Ranking 4 shapes of H₆⁵⁺

Shape I: Sites 1–6 are fixed in the xy plane at (0,1), (1,2), (2,1), (3,0), (5,0) and (6,1), with x in units of 0.8 and y in units of 0.8√3.
Shape II: Sites 1–6 are fixed in the xy plane at (0,0), (1,1), (2,2), (3,1), (5,1) and (6,2), with x in units of 0.8 and y in units of 0.8√3.
Shape III: Sites 1–6 are fixed in the xy plane at (0,1), (1,0), (3,0), (4,1), (6,1) and (7,0), with x in units of 0.8 and y in units of 0.8√3.
Shape IV: Sites 1–6 are fixed in the xy plane at (0,1), (1,0), (2,1), (3,2), (5,2) and (7,2), with x in units of 0.8 and y in units of 0.8√3.
Each site holds a proton. An electron in ℝ³ has H = −½Δ − Σ Zᵢ/rᵢ in atomic units, Zᵢ being the 6 charges and rᵢ its distances to them. How do I, II, III and IV rank by the ground energy E, and by E + U with the nuclear repulsion U?

Bounds are rounded outwards (lower ones down, upper ones up). Differences and the percentage come from the printed bounds.

First, each one's point group, its repulsion, and the upper bound from an atomic orbital exp(−Zᵢrᵢ) on the best site:
I (Cs): U = 6/1.6 + 3/√7.68 + 2/3.2 + 3/√17.92 + 1/4.8 is in [6.3745, 6.3746]. Site 3 feels the potential 3/1.6 + 1/2.77 + 1/3.2 ≈ 2.55, and gives E ≤ −2.84.
II (Cs): U = 6/1.6 + 3/√7.68 + 3/3.2 + 2/√17.92 + 1/√30.72 is in [6.4229, 6.4230]. Site 4 feels the potential 3/1.6 + 2/2.77 ≈ 2.60, and gives E ≤ −2.88.
III (C₂h): U = 5/1.6 + 4/√7.68 + 2/3.2 + 1/√17.92 + 2/4.8 + 1/√33.28 is in [6.0196, 6.0197]. Site 3 feels the potential 2/1.6 + 2/2.77 + 1/3.2 ≈ 2.28, and gives E ≤ −2.63.
IV (Cs): U = 6/1.6 + 2/√7.68 + 2/3.2 + 3/√17.92 + 1/√30.72 + 1/√33.28 is in [6.1591, 6.1592]. Site 3 feels the potential 3/1.6 + 1/2.77 + 1/4.23 ≈ 2.47, and gives E ≤ −2.76.

By Lieb's monotonicity theorem, E can't fall if none of the 15 distances shrinks.
E(I) ≤ E(III): sending I's sites 1–6 to III's 2, 1, 3, 4, 5, 6 stretches R₂₃ from 1.6 to 2.77, R₂₅ from 4.23 to 4.8 and R₂₆ from 4.23 to 5.77.
E(I) ≤ E(IV): going from one to the other stretches R₁₆ from 4.8 to 5.77, R₂₆ from 4.23 to 5.54, R₃₆ from 3.2 to 4.23 and R₄₆ from 2.77 to 3.2.

Write E = −k²/2. Relative to −½Δ + k²/2, each k/rᵢ has the eigenvalue 1/n on the nth shell of Sturmians (hydrogen orbitals with exponent k) about its site. Raising these to 1/(N+1) past shell N can only strengthen the attraction, and dropping them only weaken it, so finite matrices enclose E (Birman–Schwinger). The table has these enclosures, and how many of the 6 pairs they order.
N | I | II | III | IV | by E | by E+U | time
2 | [−3.95, −1.96] | [−3.97, −2.02] | [−3.87, −1.83] | [−3.95, −1.93] | 0 | 0 | 60 ms
4 | [−3.17, −2.74] | [−3.25, −2.83] | [−3.04, −2.58] | [−3.15, −2.62] | 0 | 0 | 80 ms
6 | [−3.080, −2.996] | [−3.173, −3.102] | [−2.946, −2.863] | [−3.03, −2.87] | 4 | 3 | 0.2 s
8 | [−3.066, −3.040] | [−3.162, −3.139] | [−2.932, −2.904] | [−2.999, −2.954] | 6 | 6 | 0.7 s
10 | [−3.063, −3.050] | [−3.159, −3.147] | [−2.928, −2.914] | [−2.993, −2.974] | 6 | 6 | 3.0 s

With the best bounds above, the differences in E are I − II in [0.084, 0.109], IV − I in [0.057, 0.089] and III − IV in [0.046, 0.079]. So II < I < IV < III. The widest enclosure is 8.7% of the least difference between II and III, 0.219. The differences in E + U are IV − III in [0.060, 0.094], II − IV in [0.078, 0.110] and I − II in [0.035, 0.061]. So III < IV < II < I. II beats I although its nuclei repel more.